Extending a lower bound as orbitals are added: 6 electrons in 5 orbitals of hydrogen peroxide

Hydrogen peroxide (H₂O₂, SMILES OO, with its heavy atoms numbered from the left). Bond lengths in Å: O1–O2 1.42; O1–H3 0.96. We keep 6 electrons in 5 localized RHF/cc-pVDZ orbitals, and freeze the other 12. Filled in the mean field: 1 = σ(O1–H3), 2 = sp(O1), 3 = σ(O1–O2). Empty: 4 = σ*(O1–O2), 5 = σ*(O1–H3).

Let a_p and b_p remove an up and a down electron from orbital p, and E_pq = a_p†a_q + b_p†b_q. Then H = Σ h_pq E_pq + ½ Σ (pq|rs) (E_pq E_rs − δ_qr E_ps) is defined by these rounded integrals, with h_pq = h_qp and (pq|rs) = (qp|rs) = (rs|pq). Any others are set to zero. That can drop small repulsion integrals, apart from their mean field, which we add to h. With that and the rounding, this H is only a model of the active space. Energies are in millihartree.
h11 = −4039, h22 = −3964, h33 = −3679, h44 = −2947, h55 = −2586, h12 = −318, h13 = −226, h14 = −59, h15 = −624, h23 = −240, h24 = −46, h25 = 14, h34 = −626, h35 = 28, h45 = 45
(11|11) = 876, (11|22) = 582, (11|33) = 521, (11|44) = 528, (11|55) = 710, (22|22) = 906, (22|33) = 546, (22|44) = 573, (22|55) = 516, (33|33) = 750, (33|44) = 704, (33|55) = 442, (44|44) = 713, (44|55) = 449, (55|55) = 665
(12|12) = 24, (13|13) = 30, (14|14) = 31, (15|15) = 174, (23|23) = 37, (24|24) = 56, (25|25) = 39, (34|34) = 223, (35|35) = 15, (45|45) = 18
(11|12) = 29, (11|13) = 15, (11|14) = 15, (11|15) = 104, (11|23) = −12, (11|24) = −27, (11|25) = 52, (11|34) = 160, (11|35) = 17, (11|45) = −2, (22|12) = 14, (22|13) = −13, (22|14) = −24, (22|15) = 164, (22|23) = 10, (22|24) = −16, (22|25) = −50, (22|34) = 189, (22|35) = −35, (22|45) = −47, (33|13) = 45, (33|14) = 39, (33|15) = 112, (33|23) = 44, (33|24) = 62, (33|25) = −22, (33|35) = −2, (44|12) = 9, (44|13) = 31, (44|14) = 28, (44|15) = 126, (44|23) = 26, (44|24) = 45, (44|25) = −16, (44|35) = −6, (44|45) = −6, (55|12) = 9, (55|14) = 4, (55|15) = 20, (55|23) = −3, (55|24) = −16, (55|25) = 43, (55|34) = 124, (55|35) = 15, (55|45) = −7
(12|13) = −9, (12|14) = −12, (12|15) = 26, (12|23) = −16, (12|24) = −22, (12|25) = 19, (12|34) = 12, (12|35) = −4, (12|45) = −6, (13|14) = 29, (13|15) = 14, (13|23) = 10, (13|24) = 16, (13|25) = −5, (13|34) = 7, (13|35) = 13, (13|45) = 17, (14|15) = 7, (14|23) = 12, (14|24) = 18, (14|25) = −5, (14|35) = 15, (14|45) = 19, (15|23) = 3, (15|24) = −3, (15|25) = −17, (15|34) = 70, (15|35) = −13, (15|45) = −8, (23|24) = 42, (23|25) = −22, (23|34) = 19, (23|35) = −2, (23|45) = 2, (24|25) = −25, (24|34) = −11, (24|45) = 6, (25|34) = −4, (25|35) = 6, (34|45) = −8, (35|45) = 15

We have numbered the empty orbitals roughly in order of falling occupation, from a preliminary diagonalization of the whole active space. We begin with orbitals 1 to 4, dropping every term of H that has another, and then bring back orbital 5. H, E₀, the operators and the sums over orbitals always refer to the orbitals kept so far.

E₀ is the lowest energy of this finite-basis H for 6 electrons with total spin 0. ⟨H⟩ is linear in the moments γ_pq = ⟨E_pq⟩ and Γ(pq|rs) = ⟨E_pq E_rs⟩ − δ_qr γ_ps, the spin-free one- and two-electron reduced density matrices (RDMs). As H is real, we can take the state to be real, with γ_pq = γ_qp and Γ(pq|rs) = Γ(rs|pq) = Γ(qp|sr). Minimizing ⟨H⟩ over all values of the moments that meet a chosen set of necessary conditions is a semidefinite program, and gives a lower bound (the variational 2-RDM method, or bootstrap).

Our operators are the excitations E_pq, the triplet excitations M_pq = √6 b_p†a_q, the singlet pairs S_pq = b_q a_p + b_p a_q, the triplet pairs T_pq = √6 a_q a_p, the hole pairs S† and T†, and c_p = √2 a_p and c†. The square roots only clear fractions. Averaging a state over all directions of its spin leaves γ and Γ unchanged, so we always do so, for trial states too. Then γ and Γ determine the averages of our operators' products. Normal ordering gives
⟨E_pq†E_rs⟩ = δ_pr γ_qs + Γ(qp|rs)
⟨M_pq†M_rs⟩ = 3δ_pr γ_qs − Γ(qp|rs) − 2Γ(qs|rp)
⟨S_pq†S_rs⟩ = Γ(pr|qs) + Γ(ps|qr)
⟨T_pq†T_rs⟩ = Γ(pr|qs) − Γ(ps|qr)
For holes, add 2δ_pq w_rs + 2δ_rs w_pq − δ_ps w_rq − δ_rq w_ps to each Γ(pq|rs), where w = δ − γ.

The N-representability conditions that we impose are:
- Sum rules, two for the number of electrons and one for the total spin: Σ γ_pp = 6, Σ_r Γ(pq|rr) = 5γ_pq and Σ_r Γ(pr|rq) = −γ_pq.
- Box bounds: 0 ≤ γ_pp ≤ 2, 0 ≤ Γ(pp|qq) ≤ 4, and any other γ is within ±1 and Γ within ±2.
- ⟨A†A⟩ ≥ 0 for each single operator A above.
- The square O†O has ⟨O†O⟩ ≥ 0 for every real combination O of the operators in a chosen basis, so that their moment matrix ⟨A†B⟩ is positive semidefinite. It has a block for each type of operator, and the constant 1 counts as type E. Complete blocks give the P (S, T), Q (S†, T†) and G (E, M) conditions. With only two holes, as at the start, Q alone would already be exact.

This H is small enough to diagonalize, so we do that first. To make a trial state, we take the main kets of the exact lowest state, and optimize and round their amplitudes. This trial state, which we don't normalize, gives an upper bound. In its kets, pq creates the singlet pair a_p†b_q† + a_q†b_p†, and pp creates a_p†b_p†.
ψ = 100|11 22 33⟩ − 15|11 22 44⟩ − 3|11 23 44⟩ − 3|11 33 44⟩ − |13 22 44⟩ − |22 33 44⟩
Its energy is U ≈ −14454.153, and its correlation energy, counted from its first ket, is 36. The orbitals hold 2.00, 2.00, 1.95 and 0.05 electrons. By the gap we mean U minus the lower bound, and by a gain or loss a rise or fall of the lower bound. We also solve with complete blocks beforehand, and use that bound and E₀ to judge our progress and decide when to stop.

We start with the operators that come nearest to annihilating ψ, those whose ⟨A†A⟩ in ψ is under 0.7 times its average over all states with this number and spin:
Block E: all but the constant, E11, E22, E33, E41, E42 and E43
Block M: all but M41, M42 and M43
Block S: S14, S24, S34, S44
Block S†: all but S44†
Block T: T14, T24, T34
Block c: c4
Block c†: all but c4†
The bound is then −15160.

At each step we look for single operators or small groups that would rule out the current minimizer, and shortlist them, mainly by cheap estimates that use ψ. We try each candidate by solving again, and keep the one that raises the bound most per operator. Those that we show or work through are picked afterwards: the winner, and a sample that favours large gains and violations. Choices are made before rounding, and ties or very near ties are broken arbitrarily. Gains, losses and computed bounds follow from the rounded gaps, so a very small gain or loss shows as zero. Moments, matrix entries, weights and other diagnostics are each rounded from unrounded values, so they can disagree in the last digits, or show as zero when small. Numbers are computed in floating point unless they are called proved. Proved bounds are rounded outwards, and the windows between them come from the printed numbers, as do percentages. By the minimizer we mean the optimal moments, taken near their analytic centre if they aren't unique.

The dual solution is a certificate: it writes ⟨H⟩ as the bound plus nonnegative terms, such as weighted squares. A term's slack is its value in ψ, so the slacks add up to the gap and show where the bound, or ψ, falls short. In a tight certificate, an operator's square can therefore have a large weight only if the operator nearly annihilates ψ. A certificate's split into squares isn't unique, so squares that we quote in different places can come from different splits. In tables, O combines the new operators, and perhaps some already in the basis, so that its square has a negative average at the minimizer.

Step 1. The gap is 706. We try 31 candidates, and show 6.
Terms with most slack, taking at most one from each block: 223(2 + Γ(34|34)) has 381; 56(2 + Γ(24|24)) has 109.
add | O | ⟨O†O⟩ | in ψ | gain
1 | E14 + E24 + 1 | −3.0 | 1.0 | 6
E43 | E24 − E34 − E43 | −6.0 | 1.3 | 439
M41 | M14 + M24 − M41 | −18 | 5.7 | 139
M42 | M14 + M24 − M42 | −18 | 5.5 | 231
S33 | S44 + 0.6 S33 | −3.4 | 0.80 | 403
S44† | S11† + S12† + S44† | −12 | 3.8 | 706
We keep S44†, which puts a singlet pair into σ*(O1–O2). To see why S33† and S44† go together, note that S33†|11 22 44⟩ = S44†|11 22 33⟩. These kets have amplitudes −15 and 100 in ψ, so they cancel in S33† + 0.15 S44†. Its square averages to 0 in ψ, against 0.088 for S33† alone. The new certificate has S44† in the square of S33† + 0.25 S22† + 0.16 S44† + 0.16 S12† + …, with weight 342, and its cross terms with S44† supply all of the coefficient 223 of Γ(34|34) in ⟨H⟩.

With 1 operator added, the gap is 0.180. We stop here, and accept this gap against the 0.174 that complete blocks would leave. We try removing each operator in turn, and drop 19 that add little. We keep these, with a gap of 0.182:
Complete blocks: S†
Block E: E14, E23, E32, E44
Block M: all but M11, M41, M42, M43 and M44

The sum-of-squares certificate for the conditions that we chose, rounded to rational numbers and verified in exact arithmetic, proves E₀ ≥ −14454.335.

With the trial state, we have proved −14454.335 ≤ E₀ ≤ −14454.152, a window of 0.183, or 0.51% of ψ's correlation energy. Our earlier diagonalization gave E₀ ≈ −14454.327, so the lower bound is off by 0.008 and the upper by 0.175.

Now bring back orbital 5, σ*(O1–H3). That can lower E₀, so the last lower bound need not hold.

As before, we first diagonalize H, solve with complete blocks, and make a trial state:
ψ = 500|11 22 33⟩ − 73|11 22 44⟩ − 43|22 33 55⟩ − 15|11 33 44⟩ − 14|11 23 44⟩ − 11|12 33 55⟩ − 10|11 33 55⟩ − 8|15 22 34⟩ + 7|22 44 55⟩ + 6|11 33 45⟩ + 6|13 22 45⟩ − 6|13 22 55⟩ − 6|22 33 44⟩ − 4|13 22 44⟩ − 3|11 22 55⟩ + 3|11 24 33⟩ − 3|15 22 33⟩ + 2|11 25 34⟩ + 2|12 44 55⟩
Its energy is U ≈ −14477.234, and its correlation energy, counted from its first ket, is 59. The orbitals hold 1.98, 1.99, 1.95, 0.05 and 0.02 electrons, each rounded separately.

With the basis that we have, the bound is −19887.

No operator in the basis acts on the new orbital yet. So for as long as box bounds account for over 30% of the gap, we try whole classes of operators that do, and keep the class that gains most per operator if it closes at least a fifth of the gap. The gap is 5410.
The off-diagonal moments that lower the minimizer's energy most, relative to ψ, are γ15 = 1 (−0.01 in ψ; coefficient −1248 in ⟨H⟩, counting every term with this moment), γ34 = 1 (0.00 in ψ; coefficient −1252 in ⟨H⟩) and Γ(15|22) = −2 (−0.02 in ψ; coefficient 328 in ⟨H⟩).
add | gain
E15, E25, E35, E45 | 812
E15, E25, E35, E45, E51, E52, E53, E54, E55 | 2358
E51, E52, E53, E54 | 471
M15, M25, M35, M45 | 3289
M15, M25, M35, M45, M51, M52, M53, M54, M55 | 5138
M51, M52, M53, M54 | 2900
S15, S25, S35, S45, S55 | 1144
S15†, S25†, S35†, S45†, S55† | 4153
T15, T25, T35, T45 | 1
T15†, T25†, T35†, T45† | 212
We keep S15†, S25†, S35†, S45† and S55†.

The gap is 1257.
Off the diagonal, the energy is lowered most by Γ(15|22) = −1.96 (−0.02 in ψ; coefficient 328 in ⟨H⟩), Γ(15|34) = −2 (−0.09 in ψ; coefficient 140 in ⟨H⟩), Γ(15|43) = −1.87 (0.02 in ψ; coefficient 140 in ⟨H⟩) and γ34 = 0.17 (0.00 in ψ; coefficient −1252 in ⟨H⟩).
add | gain
E15, E25, E35, E45 | 396
E15, E25, E35, E45, E51, E52, E53, E54, E55 | 630
E51, E52, E53, E54 | 352
M15, M25, M35, M45 | 910
M15, M25, M35, M45, M51, M52, M53, M54, M55 | 1138
M51, M52, M53, M54 | 753
S15, S25, S35, S45, S55 | 74
T15, T25, T35, T45 | 22
T15†, T25†, T35†, T45† | 11
We keep M15, M25, M35 and M45.

The gap is 347.
Terms with most slack: 110(2 + Γ(15|34)) has 210; the square of S14† − 0.68 S15† + 0.68 S35† + 0.55 S11† + … with weight 67 has 43.
Off the diagonal, the energy is lowered most by Γ(15|34) = −2 (−0.09 in ψ; coefficient 140 in ⟨H⟩), γ15 = 0.10 (−0.01 in ψ; coefficient −1248 in ⟨H⟩) and γ34 = 0.07 (0.00 in ψ; coefficient −1252 in ⟨H⟩).
add | gain
E15, E25, E35, E45 | 30
E15, E25, E35, E45, E51, E52, E53, E54, E55 | 232
E51, E52, E53, E54 | 158
M51, M52, M53, M54 | 170
M51, M52, M53, M54, M55 | 228
S15, S25, S35, S45, S55 | 44
T15, T25, T35, T45 | 6
T15†, T25†, T35†, T45† | 6
We keep M51, M52, M53, M54 and M55.

Steps 1 and 2, showing only what we keep:
step | gap | add | O | ⟨O†O⟩ | in ψ | gain
1 | 118.8 | E53 | E14 − 0.5 E53 | −0.76 | 0.48 | 36.3
2 | 82.5 | E15, E34, E43, E51 | E15 + E34 + 0.5 E43 + 0.5 E51 | −1.2 | 0.47 | 57.5

If a square averages to −v at the minimizer, forcing it up to zero should raise the bound by about kv²/2, where k is its stiffness. A new operator often gains more than that, since it allows other squares too. One extra solve gives the stiffness of every square: 1/k = gᵀ(∇²Φ)⁻¹g, where g is the gradient of that average with respect to the independent moments, and Φ = −μ Σ log det is the interior-point solver's barrier, summed over the blocks and scalar inequalities, at the central path's point with μ = gap/200. These estimates can be a poor guide, so we leave them out at steps where box bounds account for much of the gap.

Step 3. The gap is 24.97. We try 28 candidates, and show 8.
Slack in each block or other part of the certificate, leaving out any that rounds to zero: single operators 0.4, E 4.5, M 12.8, S† 7.3.
Terms with most slack: the square of E34 + 0.48 E15 + 0.21 E43 − 0.21 E44 + … with weight 222 has 4.2; the square of M45 + 0.33 M31 + 0.28 M21 − 0.21 M35 + … with weight 63 has 4.2; the square of S22† + 0.81 S11† + 0.76 S12† + 0.54 S33† + … with weight 72 has 2.6.
(a) The minimizer has γ25 = 0.030 (0.000 in ψ; coefficient 28 in ⟨H⟩) and γ55 = 0.055 (0.021 in ψ). For A = T12† and B = T15†,
⟨A†A⟩ = 6 − 3γ11 − 3γ22 + Γ(11|22) − Γ(12|21) = 0
⟨A†B⟩ = −3γ25 + Γ(11|25) − Γ(12|51) = −0.08, ⟨B†B⟩ = 6 − 3γ11 − 3γ55 + Γ(11|55) − Γ(15|51) = 0
So O = A + B has ⟨O†O⟩ = −0.16, against 0.002 in ψ.
Adding T12† and T15† would give the enlarged matrix the lowest eigenvalue −0.083, whose eigenvector's square has stiffness 290, which suggests a gain of 1.0. They gain 1.84.
(b) The minimizer has Γ(14|42) = −0.034 (0.000 in ψ; coefficient 36 in ⟨H⟩), Γ(24|35) = −0.22 (−0.01 in ψ; coefficient 0 in ⟨H⟩), Γ(14|41) = −0.083 (−0.049 in ψ; coefficient 31 in ⟨H⟩), γ33 = 1.93, γ44 = 0.087, Γ(14|35) = −0.03, Γ(24|42) = −0.061 and Γ(35|53) = −0.04. For O = E14 + E24 + 0.1 E53,
⟨O†O⟩ = [γ44 + Γ(14|41)] + [γ44 + Γ(24|42)] + 0.01[γ33 + Γ(35|53)] + 2Γ(14|42) + 0.2Γ(14|35) + 0.2Γ(24|35) = 0.004 + 0.026 + 0.019 − 0.068 − 0.006 − 0.044 = −0.069, against 0.025 in ψ.
Adding E24 would give eigenvalue −0.056 and stiffness 870, so we expect 1.4. It gains 3.21.
Gains from other candidates: E25 → 1.66; M11 → 3.89; M43 → 3.03; M44 → 3.89; T12†, T13† and T15† → 2.71; T24† and T34† → 2.10.
We keep M11, which flips the spin in σ(O1–H3). The new certificate has M11 in the square of M11 + 0.6 M25 − 0.33 M23 − 0.21 M13 + …, with weight 74, and its cross terms with M11 supply −93 of the coefficient −452 of γ13 in ⟨H⟩.

Step 4. The gap is 21.08. We try 27 candidates, and show 9.
(a) The minimizer has Γ(24|33) = −0.03 (0.02 in ψ; coefficient 124 in ⟨H⟩) and γ44 = 0.078 (0.050 in ψ). For A = T23† and B = T34†,
⟨A†A⟩ = 6 − 3γ22 − 3γ33 + Γ(22|33) − Γ(23|32) = 0
⟨A†B⟩ = 3γ24 + Γ(23|34) − Γ(24|33) = 0.028, ⟨B†B⟩ = 6 − 3γ33 − 3γ44 + Γ(33|44) − Γ(34|43) = 0
So O = A − B has ⟨O†O⟩ = −0.056, against 0.0021 in ψ.
Adding T23† and T34† would give eigenvalue −0.028 and stiffness 1300, so we expect 0.51. They gain 0.90.
(b) The minimizer has Γ(35|54) = −0.06 (0.00 in ψ; coefficient 30 in ⟨H⟩) and Γ(33|55) = 0.08 (0.04 in ψ). For A = M35, B = M45, C = M55 and D = M42,
⟨A†A⟩ = 3γ55 − 2Γ(33|55) − Γ(35|53) = 0.031
⟨A†B⟩ = −2Γ(34|55) − Γ(35|54) = 0.0107, ⟨B†B⟩ = 3γ55 − 2Γ(44|55) − Γ(45|54) = 0.013
⟨A†C⟩ = −3Γ(35|55) = 0.035, ⟨B†C⟩ = −3Γ(45|55) = 0.004, ⟨C†C⟩ = 3γ55 − 3Γ(55|55) = 0.11
⟨A†D⟩ = −Γ(24|35) − 2Γ(25|34) = −0.314, ⟨B†D⟩ = 3γ25 − Γ(24|45) − 2Γ(25|44) = 0.11, ⟨C†D⟩ = −Γ(24|55) − 2Γ(25|54) = −0.01, ⟨D†D⟩ = 3γ22 − 2Γ(22|44) − Γ(24|42) = 5.75
So O = A − 0.8B − 0.3C + 0.07D has ⟨O†O⟩ = −0.015, against 0.071 in ψ.
Adding M42 would give eigenvalue −0.027 and stiffness 1600, so we expect 0.58. It gains 2.01.
Gains from other candidates: the constant → 0.10; E24 → 1.07; E25 → 1.26; E33 → 0.17; E42 → 0.32; E54 → 0.06; M43 → 1.85.
We keep M42, which moves an electron from sp(O1) to σ*(O1–O2) and flips its spin. Note that M24|11 33 44⟩ = −M42|11 22 33⟩. These kets have amplitudes −15 and 500 in ψ, so they cancel in M24 − 0.03 M42. Its square averages to 0.0056 in ψ, against 0.011 for M24 alone.

Step 5. The gap is 19.07. We try 26 candidates, and show 8.
add | lowest eigenvector of the enlarged matrix | eigenvalue −v | eigenvector's square in ψ | k | kv²/2 | gain
E11 | 0.9 E15 + 0.4 E14 + 0.1 E23 + 0.021 E11 + … | −0.0016 | 0.0063 | 30000 | 0.04 | 0.12
E24 | 0.7 E24 + 0.4 E15 + 0.4 E14 − 0.4 E34 + … | −0.015 | 0.0073 | 1700 | 0.19 | 0.48
E25 | 0.7 E25 − 0.6 E34 − 0.2 E15 − 0.2 E43 + … | −0.030 | 0.012 | 570 | 0.26 | 0.44
E45 | 0.9 E34 + 0.3 E23 − 0.2 E44 − 0.2 E45 + … | −0.0013 | 0.0069 | 22000 | 0.02 | 0.07
M43 | 0.7 M34 − 0.3 M55 + 0.3 M54 − 0.1 M43 + … | −0.048 | 0.021 | 820 | 0.94 | 1.84
S11, S44, S55 | S55 + 0.2 S44 + 0.1 S11 | −0.037 | 0.019 | 1600 | 1.1 | 1.36
S11, S55 | S55 + 0.1 S11 | −0.032 | 0.013 | 1400 | 0.72 | 0.91
T23†, T34† | 0.7 T34† − 0.7 T23† | −0.021 | 0.0010 | 1300 | 0.29 | 0.56
We keep M43, which moves an electron from σ(O1–O2) to σ*(O1–O2) and flips its spin. Note that M34|11 22 44⟩ = −M43|11 22 33⟩. These kets have amplitudes −73 and 500 in ψ, so they cancel in M34 − 0.15 M43. Its square averages to 0.0060 in ψ, against 0.13 for M34 alone.

Step 6. The gap is 17.23. We try 24 candidates, and show 10.
Terms with most slack: the square of M45 + 0.34 M11 + 0.22 M31 − 0.21 M32 + … with weight 73 has 4.3; the square of S11† − 0.73 S15† + 0.27 S25† − 0.26 S12† + … with weight 115 has 2.6.
(a) The minimizer has Γ(24|33) = −0.007 (0.022 in ψ; coefficient 124 in ⟨H⟩) and γ44 = 0.069 (0.050 in ψ). For A = T23† and B = T34†,
⟨A†A⟩ = 6 − 3γ22 − 3γ33 + Γ(22|33) − Γ(23|32) = 0
⟨A†B⟩ = 3γ24 + Γ(23|34) − Γ(24|33) = 0.023, ⟨B†B⟩ = 6 − 3γ33 − 3γ44 + Γ(33|44) − Γ(34|43) = 0
So O = A − B has ⟨O†O⟩ = −0.046, against 0.0021 in ψ.
Adding T23† and T34† would give eigenvalue −0.023 and stiffness 1400, so we expect 0.37. They gain 0.75.
(b) The minimizer has Γ(15|15) = −0.24 (−0.17 in ψ; coefficient 174 in ⟨H⟩), Γ(55|55) = 0.009 (0.018 in ψ) and Γ(11|11) = 1.95. For O = S55 + 0.1 S11,
⟨O†O⟩ = 2Γ(55|55) + 0.02Γ(11|11) + 0.4Γ(15|15) = 0.018 + 0.039 − 0.096 = −0.039, against 0.0075 in ψ.
Adding S11 and S55 would give eigenvalue −0.043 and stiffness 1800, so we expect 1.7. They gain 1.84.
(c) The minimizer has Γ(44|55) = 0.06 (0.00 in ψ) and Γ(33|55) = 0.08 (0.04 in ψ). For A = E55, B = E44, C = E11 and D = E33,
⟨A†A⟩ = γ55 + Γ(55|55) = 0.056
⟨A†B⟩ = Γ(44|55) = 0.055, ⟨B†B⟩ = γ44 + Γ(44|44) = 0.11
⟨A†C⟩ = Γ(11|55) = 0.015, ⟨B†C⟩ = Γ(11|44) = 0.112, ⟨C†C⟩ = γ11 + Γ(11|11) = 3.91
⟨A†D⟩ = Γ(33|55) = 0.078, ⟨B†D⟩ = Γ(33|44) = 0.018, ⟨C†D⟩ = Γ(11|33) = 3.821, ⟨D†D⟩ = γ33 + Γ(33|33) = 3.87
So O = A − 0.8B + 0.7C − 0.7D has ⟨O†O⟩ = −0.087, against 0.013 in ψ.
Adding E11, E33 and E55 would give eigenvalue −0.038 and stiffness 4600, so we expect 3.3. They gain 5.94, and separately they gain 0.16, 0.10 and 0.76.
Gains from other candidates: E13 → 0.17; E22 → 0.13; E25 → 0.53; E42 → 0.22; E52 → 1.16; E55 → 0.76; M41 → 1.07.
We keep E11, E33 and E55. The sum E11 + E55 counts the electrons in σ(O1–H3) and σ*(O1–H3) together, and that number fluctuates much less than its parts: its variance is 0.0039 in ψ, against 0.033 for E11 alone. The new certificate has E11 in the square of E55 − 0.9 E44 + 0.89 E11 − 0.11 E14 + …, with weight 99, and its cross terms with E11 supply −20 of the coefficient −118 of γ14 in ⟨H⟩.

Step 7. The gap is 11.29. We try 23 candidates, and show 7.
Slack by part: single operators 0.1, E 3.1, M 5.4, S† 2.7.
Off the diagonal, the energy is lowered most by Γ(15|22) = −0.042 (−0.021 in ψ; coefficient 328 in ⟨H⟩), Γ(14|33) = −0.07 (0.00 in ψ; coefficient 78 in ⟨H⟩), Γ(15|34) = −0.12 (−0.09 in ψ; coefficient 140 in ⟨H⟩) and Γ(15|15) = −0.199 (−0.170 in ψ; coefficient 174 in ⟨H⟩).
add | eigenvector | −v | in ψ | k | kv²/2 | gain
E25 | 0.8 E25 − 0.6 E34 − 0.2 E15 − 0.2 E43 + … | −0.046 | 0.014 | 650 | 0.69 | 1.07
E41 | 0.7 E34 − 0.3 E15 − 0.3 E44 − 0.04 E41 + … | −0.0022 | 0.0035 | 72000 | 0.17 | 0.37
E45 | 0.5 E34 − 0.5 E45 + 0.4 E23 + 0.3 E15 + … | −0.0030 | 0.0067 | 10000 | 0.05 | 0.22
E52 | 0.9 E34 + 0.3 E15 + 0.2 E43 − 0.1 E52 + … | −0.021 | 0.019 | 2400 | 0.53 | 1.97
S11, S34, S55 | 0.7 S55 + 0.7 S34 + 0.07 S11 | −0.023 | 0.0077 | 1200 | 0.32 | 0.23
S34, S55 | 0.9 S34 + 0.5 S55 | −0.0084 | 0.015 | 1500 | 0.05 | 0.07
T14†, T34†, T35† | 0.7 T34† + 0.6 T14† + 0.4 T35† | −0.023 | 0.018 | 1800 | 0.48 | 0.86
We keep E52, which moves an electron from sp(O1) to σ*(O1–H3).

Step 8. The gap is 9.32. We try 22 candidates, and show 7.
Terms with most slack: the square of M15 + 0.87 M11 + 0.77 M23 − 0.75 M12 + … with weight 23 has 1.4; the square of E34 + 0.75 E15 + 0.2 E43 + 0.13 E51 + … with weight 240 has 1.2; the square of S11† + 0.67 S22† + 0.43 S12† + 0.41 S34† + … with weight 93 has 0.9.
add | eigenvector | −v | in ψ | k | kv²/2 | gain
E24 | 0.6 E24 + 0.6 E15 + 0.2 E33 − 0.2 E11 + … | −0.011 | 0.0022 | 2100 | 0.13 | 0.59
E42 | 0.9 E34 − 0.5 E15 − 0.1 E14 − 0.03 E42 + … | −0.0019 | 0.0011 | 50000 | 0.09 | 0.38
E54 | 0.8 E34 − 0.3 E44 + 0.3 E55 − 0.1 E54 + … | −0.00069 | 0.0032 | 54000 | 0.01 | 0.05
M41 | 0.6 M35 − 0.5 M34 + 0.4 M14 − 0.06 M41 + … | −0.019 | 0.016 | 2400 | 0.43 | 0.77
S11, S34, S55 | 0.7 S55 + 0.7 S34 + 0.07 S11 | −0.027 | 0.0076 | 710 | 0.26 | 0.17
T12†, T34† | 0.8 T34† + 0.6 T12† | −0.011 | 0.0012 | 290 | 0.02 | 0.02
T14†, T34†, T35† | 0.7 T34† + 0.6 T14† + 0.3 T35† | −0.021 | 0.016 | 1900 | 0.42 | 0.68
We keep M41, which moves an electron from σ(O1–H3) to σ*(O1–O2) and flips its spin.

Step 9. The gap is 8.55. We try 22 candidates, and show 8.
add | eigenvector | −v | in ψ | k | kv²/2 | gain
E13, E31, E45 | 0.7 E45 + 0.6 E31 − 0.3 E13 − 0.2 E34 + … | −0.015 | 0.011 | 2100 | 0.24 | 1.12
E24 | 0.6 E15 + 0.6 E24 + 0.3 E33 − 0.3 E11 + … | −0.010 | 0.0018 | 2900 | 0.15 | 0.55
E25 | 0.7 E25 − 0.3 E44 + 0.3 E55 − 0.3 E33 + … | −0.0090 | 0.0016 | 5600 | 0.23 | 0.39
E42 | 0.9 E34 − 0.3 E15 + 0.1 E43 − 0.03 E42 + … | −0.0021 | 0.0012 | 120000 | 0.26 | 0.49
E54 | 0.9 E34 + 0.2 E23 − 0.2 E15 − 0.1 E54 + … | −0.00064 | 0.0033 | 76000 | 0.02 | 0.08
S11, S34, S55 | 0.7 S55 + 0.7 S34 + 0.07 S11 | −0.018 | 0.0076 | 780 | 0.13 | 0.11
T14†, T23†, T34† | 0.8 T34† − 0.6 T23† + 0.3 T14† | −0.014 | 0.0024 | 3600 | 0.35 | 0.72
T23†, T34† | 0.8 T34† − 0.7 T23† | −0.010 | 0.0012 | 3000 | 0.15 | 0.23
We keep E24, which moves an electron from σ*(O1–O2) to sp(O1). Since E24 puts an electron into the nearly full sp(O1), it nearly annihilates ψ, and its square averages to only 0.0037 there. The new certificate has E24 in the square of E55 − 0.92 E33 + 0.91 E11 − 0.28 E24 + …, with weight 94, and its cross terms with E24 supply 48 of the coefficient 124 of Γ(24|33) in ⟨H⟩.

With 28 operators added, the gap is 8.00. We stop here to keep the program small. We try removing each operator in turn, but drop none.

The sum-of-squares certificate for the conditions that we chose, rounded to rational numbers and verified in exact arithmetic, proves E₀ ≥ −14485.24. These are some of its main squares:
weight | operator | slack
416 | E15 + 0.17 E34 + 0.11 E51 + 0.08 E43 + … | 0.5
313 | E34 + 0.15 E43 + 0.08 E23 − 0.07 E44 + … | 0.8
110 | E55 + 0.94 E11 − 0.93 E33 − 0.9 E44 + … | 1.0
62 | S33† + 0.86 S13† − 0.31 S24† + 0.25 S25† + … | 0.1
53 | M34 − 0.31 M14 + 0.29 M33 − 0.26 M24 + … | 0.5
Note that E15|22 33 55⟩ = E51|11 22 33⟩. These kets have amplitudes −43 and 500 in ψ, so they cancel in E15 + 0.086 E51. Its square averages to 0.0052 in ψ, against 0.020 for E15 alone.

With the trial state, we have proved −14485.24 ≤ E₀ ≤ −14477.23, a window of 8.01, or 14% of ψ's correlation energy. Our earlier diagonalization gave E₀ ≈ −14477.74, so the lower bound is off by 7.50 and the upper by 0.51.

Here is a summary, with the gaps that complete blocks would leave, alone and with the T1 and T2 conditions (⟨O†O + OO†⟩ ≥ 0 for every cubic O):
orbitals | operators kept | gap | with P, Q and G | with T1 and T2 too
4 | 25 | 0.182 | 0.174 | 0.174
5 | 53 | 8.00 | 2.535 | 0.529